The mixture A₂BC in a three-dimensional trap, with Gaussian forces

Two bosons A of mass 4, one particle B of mass 3 and one particle C of mass 2 move in ℝ³, each with p²/2m + ½mx² (ħ = ω = 1). A pair at distance r has V = 0.5 exp(−r²/4) for AA, V = 2 exp(−r²/4) for AB, V = 0.5 exp(−r²/4) for AC and V = exp(−r²/4) for BC. E is the ground-state energy.

Bounds, including those on the pairs' levels, are rounded outwards (lower ones down, upper ones up). The gap and percentages come from the printed numbers.

The total mass is 8 + 3 + 2 = 13. Post's identity makes H − 3/2 a sum of pair terms ½wp² + ½kr² + V, with k = mm′/13 and w = (m + m′)²/(13mm′). Bazley's projection certifies their levels.
pair | number | k | w | √(wk) | first order | level ≥
AA | 1 | 16/13 | 4/13 | 0.6154 | 0.9231 + 0.4190 | 1.3392
AB | 2 | 12/13 | 49/156 | 0.53846 | 0.8077 + 1.6306 | 2.3547
AC | 2 | 8/13 | 9/26 | 0.4615 | 0.6923 + 0.3864 | 1.0719
BC | 1 | 6/13 | 25/78 | 0.3846 | 0.5769 + 0.7529 | 1.2877
So E ≥ 1.5 + 1.3392 + 2 × 2.3547 + 2 × 1.0719 + 1.2877 = 10.9801.

The internal kinetic energy of A₂ can be reshared, since any normalized mix of pᵢ − P/N, pⱼ − P′/N′ and two species' relative momentum is conjugate to r, with P and P′ their total momenta. A share s from N bosons of total mass M gives like pairs w = 4s/M, and n unlike pairs √w = Σ√(s(N − 1)²/Mn) + √((M + M′)²/13MM′n). A gives 0.73 (was 8/13) to AA, 0.11 (was 3/13) to AB and 0.16 (was 2/13) to AC (0.33 s to optimize).
pair | w, rounded down | √(wk) | first order | level ≥
AA | 0.73 × 1/2 ≥ 0.36500 | 0.67025 | 1.0054 + 0.4129 | 1.4153
AB | [√(0.11 × 1/16) + √(121/624)]² ≥ 0.27380 | 0.5027 | 0.7541 + 1.6515 | 2.3227
AC | [√(0.16 × 1/16) + √(25/104)]² ≥ 0.34844 | 0.46306 | 0.6946 + 0.3861 | 1.0739
BC | 25/78 ≥ 0.32051 | 0.3846 | 0.5769 + 0.7529 | 1.2877
Now E ≥ 1.5 + 1.4153 + 2 × 2.3227 + 2 × 1.0739 + 1.2877 = 10.9962.

From above take exp(−½Σar²), with a = 1.2 for AA, 0.55 for AB, 0.54 for AC and 0.3 for BC. A pair has ⟨r²⟩ = (3/2)R and ⟨exp(−r²/4)⟩ = (1 + R/4)^(−3/2), where R is its resistance in a network of conductances a. Modes within A have stiffness 2 × 1.2 + 1 × 0.55 + 1 × 0.54 = 3.49. Energies are rounded up.
pair | R | (3/4)a(1/m + 1/m′) | (3/4)kR | ⟨V⟩ | all such pairs
AA | 2/3.49 ≈ 0.57307 | 0.45000 | 0.52899 | 0.40903 | 1.38802
AB | (1/2)/3.49 + 1/1.334783 ≈ 0.892452 | 0.24063 | 0.61786 | 1.47853 | 4.67404
AC | (1/2)/3.49 + 1/1.31571 ≈ 0.90331 | 0.30375 | 0.41692 | 0.36841 | 2.17816
BC | 1/0.84495 ≈ 1.1835 | 0.18750 | 0.40968 | 0.67789 | 1.27507
With the centre of mass, E ≤ 11.0153.

So 10.9962 ≤ E ≤ 11.0153. The gap 0.0191 is 0.40% of the trial state's Σ|⟨V⟩| = 4.78, and resharing closed 46% of Post's. Gaussians of the unrounded widths overshoot the reshared levels by totals of 0.0004 for AA, 0.0076 for AB, 0.0014 for AC and 0.0030 for BC, leaving 0.0067 for the trial state's extra kinetic energy and rounding.

Changing only AB gives:
V for AB | A's share to AB | Post | reshared | upper
−2 exp(−r²/4) | 0.4 | 4.529 | 4.555 | 4.602
exp(−r²/4) | 0.19 | 9.481 | 9.483 | 9.496
4 exp(−r²/4) | 0.053 | 13.456 | 13.499 | 13.734